XY chain of three spins with a uniform cavity mode

With Pauli matrices X, Y, Z, and no cut-off on the quanta, whose energy is the unit,
H = h + a†a + gV(a + a†), g = 0.3,
h = 0.25(X₁X₂ + Y₁Y₂ + X₂X₃ + Y₂Y₃),
V = X₁ + X₂ + X₃.
Enclose the lowest energy E.

Bounds are rounded outwards (lower ones down, upper ones up). Gaps come from the printed numbers.

h has the lowest level −0.7071. With |A|² = A†A, dropping |a + gV|² leaves h − 0.09V² ≥ −0.836, where
V² = 3 + 2(X₁X₂ + X₁X₃ + X₂X₃).
The bound ignores the commutators
C = [h, V] = −0.5i(Y₁Z₂ + Z₁Y₂ + Y₂Z₃ + Z₂Y₃),
D = [V, C] = −2(Y₁Y₂ − Z₁Z₂ + Y₂Y₃ − Z₂Z₃),
C†C = 1 + 0.5(X₁X₂ + Y₁Y₃ + Z₁Z₃ + X₂X₃).

Eigenstates have ⟨[H, Va]⟩ = ⟨(C − V)a − gV²⟩ = 0. Adding cg times this and its adjoint turns the square into |a + g(1 − c)V − gcC|², and leaves h − g²[(1 + c²)V² − c(1 − c)D + c²C†C]. Its lowest level, a lower bound on E for any c, is at least −0.823 at c = 0.1, −0.819 at 0.15, −0.818 at 0.2, −0.819 at 0.25 and −0.821 at 0.3 (near the best of eleven values tried, 9 ms in all). For c = 0.2 the operator is
h − 0.0936V² + 0.0144D − 0.0036C†C = −0.2844 + 0.061(X₁X₂ + X₂X₃) + 0.2212(Y₁Y₂ + Y₂Y₃) + 0.0288(Z₁Z₂ + Z₂Z₃) − 0.1872X₁X₃ − 0.0018(Y₁Y₃ + Z₁Z₃).

The adiabatic bound works with the coordinate q = (a + a†)/2 instead. The zero-point energy of an oscillator of frequency κ gives a†a ≥ (1 − κ²)q² − (1 − κ)/2, and what is left can be minimized at each q. The lowest level of h + 0.6qV is concave in q, so it lies above its chords, and its slope is at most 1.8 in size. At q = 0, ±0.2, …, ±1.2 it is at least −0.708, −0.82, −0.936, −1.054, −1.172, −1.367, −1.713. With κ = 0.6 the worst piece is −0.7 − 0.59q + 0.64q² − 0.2, at q ≈ 0.461, so E ≥ −1.036. A finer and wider grid gives −1.036 at κ = 0.6, and a coherent state at q = 0.3 gives E ≤ −0.787.

Ritz gives −0.7904 with 1 quantum, −0.7980 with 2 and −0.799103 with 4. From below, E ≥ x if every 8×8 pivot Fₙ = h + n − x − (n + 1)g²VFₙ₊₁⁻¹V is positive, where a completed square shows Fₙ ≥ n/2 for large n. With that and Ritz at 15 quanta, E is in [−0.7991335, −0.7991334] (30 ms). Relative to the shift from h's level (≈ 0.0920) the gaps are 40% (square), 21% (commutator) and 257% (adiabatic).

uncertified means | h | V² | D | C†C
lowest level at c = 0 | −0.65 | 2.03 | 2.16 | 0.83
at c = 0.2 | −0.68 | 1.71 | 1.72 | 0.70
Ritz state, with ⟨a†a⟩ ≈ 0.087 | −0.69 | 1.34 | 0.92 | 0.58

As g varies, with the lower bounds on the left:
g | square | commutator (c) | adiabatic (κ) | E | coherent state
0.075 | −0.714 | −0.714 (0.15) | −0.779 (0.93) | [−0.713, −0.712] | −0.711
0.15 | −0.735 | −0.733 (0.15) | −0.855 (0.85) | [−0.730, −0.729] | −0.726
0.225 | −0.772 | −0.766 (0.2) | −0.936 (0.8) | [−0.758, −0.757] | −0.751
0.3 | −0.836 | −0.818 (0.2) | −1.036 (0.6) | [−0.800, −0.799] | −0.787
0.45 | −1.440 | −1.407 (0.1) | −1.818 (0.15) | [−1.360, −1.359] | −1.351
0.6 | −2.793 | −2.778 (0.05) | −3.238 (0.1) | [−2.757, −2.756] | −2.755